A two-dimensional electron and a repulsive charge in a magnetic field, with a flux line: moment bounds

In effective atomic units H = ½(p + A)² + 1/r in the continuum plane, with A_φ = 2r + (1/3)/r and no spin. Enclose E, the lowest level that goes as e^(imφ) with m = −3 and vanishes at the origin.

Bounds are rounded outwards (lower ones down, upper ones up). Gaps and percentages come from the printed numbers.

The radial potential is (32/9)/r² + 1/r − 16/3 + 2r². Without the charge, the lowest radial function is g = r^(8/3) exp(−r²), at 2. Write E = 2 − b. Then b < 0, and g as a trial gives b ≥ −0.827 > −2.

The true radial function ψ is positive, so μⱼ = ∫rʲgψ dr are moments of a positive measure. Testing the equation against rʲg gives (b + 2j)μⱼ₊₁ = −μⱼ + ½j(j + 16/3)μⱼ₋₁. From μ₀ = 1,
  μ₁ = −1/b
  μ₂ = (−μ₁ + (19/6)μ₀)/(b + 2) = (6 + 19b)/[6b(2 + b)]
  μ₃ = (−μ₂ + (22/3)μ₁)/(b + 4) = (−94 − 63b)/[6b(2 + b)(4 + b)]
  μ₄ = (−μ₃ + (25/2)μ₂)/(b + 6) = (788 + 2176b + 475b²)/[12b(2 + b)(4 + b)(6 + b)]
  μ₅ = (−μ₄ + (56/3)μ₃)/(b + 8) = (−65532 − 59392b − 8481b²)/[36b(2 + b)(4 + b)(6 + b)(8 + b)]
  μ₆ = (−μ₅ + (155/6)μ₄)/(b + 10) = (1108184 + 2939164b + 943242b² + 73625b³)/[72b(2 + b)(4 + b)(6 + b)(8 + b)(10 + b)]

So every Hankel determinant of the moments is positive. Each is cleared of positive factors here, and solved within the interval left so far.
  μ₀μ₂ − μ₁²: −12 + 19b² > 0, so b ≤ −0.79471.
  μ₁μ₃ − μ₂²: 984 + 372b − 1294b² − 361b³ > 0, so b ≥ −0.82448.
  3×3, from μ₀ to μ₄: −19296 + 24912b + 99408b² − 5160b³ − 98342b⁴ − 43627b⁵ − 5054b⁶ > 0, so b ≤ −0.81292.
  3×3, from μ₁ to μ₅: 66669120 + 114050304b − 8950512b² − 128789952b³ − 115796212b⁴ − 43152752b⁵ − 7090909b⁶ − 420204b⁷ > 0, so b ≥ −0.81364.

To illustrate, take b a little off the final result. At b = −0.82, μ₁ to μ₅ are 1.21951, 1.65013, 2.29338, 3.53924 and 5.46944, and the matrix from μ₁ has pivots 1.22, 0.0606 and −2.0. At b = −0.8, μ₁ to μ₄ are 1.25000, 1.59722, 2.36545 and 3.38458, and the matrix from μ₀ has pivots 1.00, 0.0347 and −3.1. So both are excluded.

Exact root isolation continues this, with abs(b) taken at the last upper bound:
last moment | degree in b | b ≥ | b ≤ | gap/abs(b) | seconds
μ₂ | 2 | −0.827 | −0.794 | 0.041 | <0.001
μ₃ | 3 | −0.825 | −0.794 | 0.038 | 0.001
μ₄ | 6 | −0.825 | −0.812 | 0.016 | 0.002
μ₅ | 7 | −0.81364 | −0.81292 | 8.9e-4 | 0.003
μ₆ | 12 | −0.81364 | −0.81334 | 3.7e-4 | 0.006
μ₇ | 14 | −0.813370 | −0.813344 | 3.2e-5 | 0.008
μ₈ | 20 | −0.813370 | −0.813359 | 1.4e-5 | 0.01
μ₉ | 22 | −0.8133605 | −0.8133593 | 1.5e-6 | 0.01
μ₁₀ | 30 | −0.81336044 | −0.81335999 | 5.5e-7 | 0.03
So 2.81335999 ≤ E ≤ 2.81336044. First-order theory gives b ≈ −√2·Γ(19/6)/Γ(11/3) ≈ −0.8266, which overstates the repulsion by 1.6%.